Bazley's bounds for two particles in a two-dimensional trap, with Lorentzian repulsion

Two particles in ℝ² have H = ½(p₁² + p₂² + r₁² + r₂²) + V in oscillator units, with V = 3/(0.25 + r²) at distance r. E is the lowest level with relative angular momentum 3 (as for polarized fermions) and an unexcited centre of mass.

Bounds are rounded outwards (lower ones down, upper ones up). Gaps and other percentages come from the printed numbers.

Write the state as f(r) times the free r³ exp(−r²/4). On f, H = 5 + K + V, and means ⟨…⟩ have the weight r⁷ exp(−r²/2). Here Krᵏ = k rᵏ − k(k + 6) rᵏ⁻², so Kr² = −16 + 2r² and Kr⁴ = −40r² + 4r⁴. ⟨Krᵏ⟩ = 0 gives ⟨r²⟩ = 8, ⟨r⁴⟩ = 80, ⟨r⁶⟩ = 960, ⟨r⁸⟩ = 13440 and ⟨r¹⁰⟩ = 215040.

K has eigenfunctions f₀ = 1, f₁ = 1 − (1/8)r² and f₂ = 1 − (1/4)r² + (1/80)r⁴, at 0, 2 and 4, and ⟨f₁²⟩ = ⟨1 − (1/4)r² + (1/64)r⁴⟩ = 1 − 2 + 5/4 = 1/4 and ⟨f₂²⟩ = ⟨1 − (1/2)r² + (7/80)r⁴ − (1/160)r⁶ + (1/6400)r⁸⟩ = 1 − 4 + 7 − 6 + 21/10 = 1/10. If P projects on the first n, Schwarz's inequality gives Bazley's V ≥ P(PV⁻¹P)⁻¹P. K plus this smaller operator is an n × n matrix with all other levels untouched, so its levels are lower bounds. V⁻¹ = (0.25 + r²)/3 needs
⟨f₀|0.25 + r²|f₀⟩ = ⟨1/4 + r²⟩ = 1/4 + 8 = 33/4
⟨f₀|0.25 + r²|f₁⟩ = ⟨1/4 + (31/32)r² − (1/8)r⁴⟩ = 1/4 + 31/4 − 10 = −2
⟨f₁|0.25 + r²|f₁⟩ = ⟨1/4 + (15/16)r² − (63/256)r⁴ + (1/64)r⁶⟩ = 1/4 + 15/2 − 315/16 + 15 = 49/16
⟨f₀|0.25 + r²|f₂⟩ = ⟨1/4 + (15/16)r² − (79/320)r⁴ + (1/80)r⁶⟩ = 1/4 + 15/2 − 79/4 + 12 = 0
⟨f₁|0.25 + r²|f₂⟩ = ⟨1/4 + (29/32)r² − (233/640)r⁴ + (111/2560)r⁶ − (1/640)r⁸⟩ = 1/4 + 29/4 − 233/8 + 333/8 − 21 = −1
⟨f₂|0.25 + r²|f₂⟩ = ⟨1/4 + (7/8)r² − (153/320)r⁴ + (11/128)r⁶ − (159/25600)r⁸ + (1/6400)r¹⁰⟩ = 13/8.
Normalized, V⁻¹ ≈ [[2.750, −1.333, 0], [−1.333, 4.083, −2.108], [0, −2.108, 5.417]], which is inverted before rounding.
n = 1 gives the level 3/(33/4) ≈ 0.364 < 2, so E − 5 ≥ 0.363.
For n = 2, inverting and adding K gives [[0.432, 0.141], [0.141, 2.291]], with lowest eigenvalue 1.3615 − √(0.9295² + 0.141²) ≈ 0.421 < 4, so E − 5 ≥ 0.421.
For n = 3, inverting and adding K gives [[0.453, 0.185, 0.072], [0.185, 2.382, 0.149], [0.072, 0.149, 4.243]], with lowest eigenvalue 0.435 < 6, so E − 5 ≥ 0.434.

Rayleigh–Ritz in the same functions gives upper bounds. Here are the bounds on E − 5, with gaps relative to V's shift of this level, about 0.443.
n | lower | upper | gap
1 | 0.363 | 0.472 | 25%
2 | 0.421 | 0.448 | 6.1%
4 | 0.4394 | 0.4438 | 0.99%
8 | 0.44292 | 0.44341 | 0.11%
16 | 0.443345 | 0.443380 | 0.0079%
32 | 0.4433766 | 0.4433781 | 0.00034%
The last step divides the gap by 0.0079/0.00034 ≈ 23, and 94% of the rest is the lower bound's, measured from the middle of the final enclosure. Inner projections and Rayleigh–Ritz on 12 powers of r, odd ones included (70 ms), give 0.443378004 ≤ E − 5 ≤ 0.443378017. Altogether 5.443378004 ≤ E ≤ 5.443378017.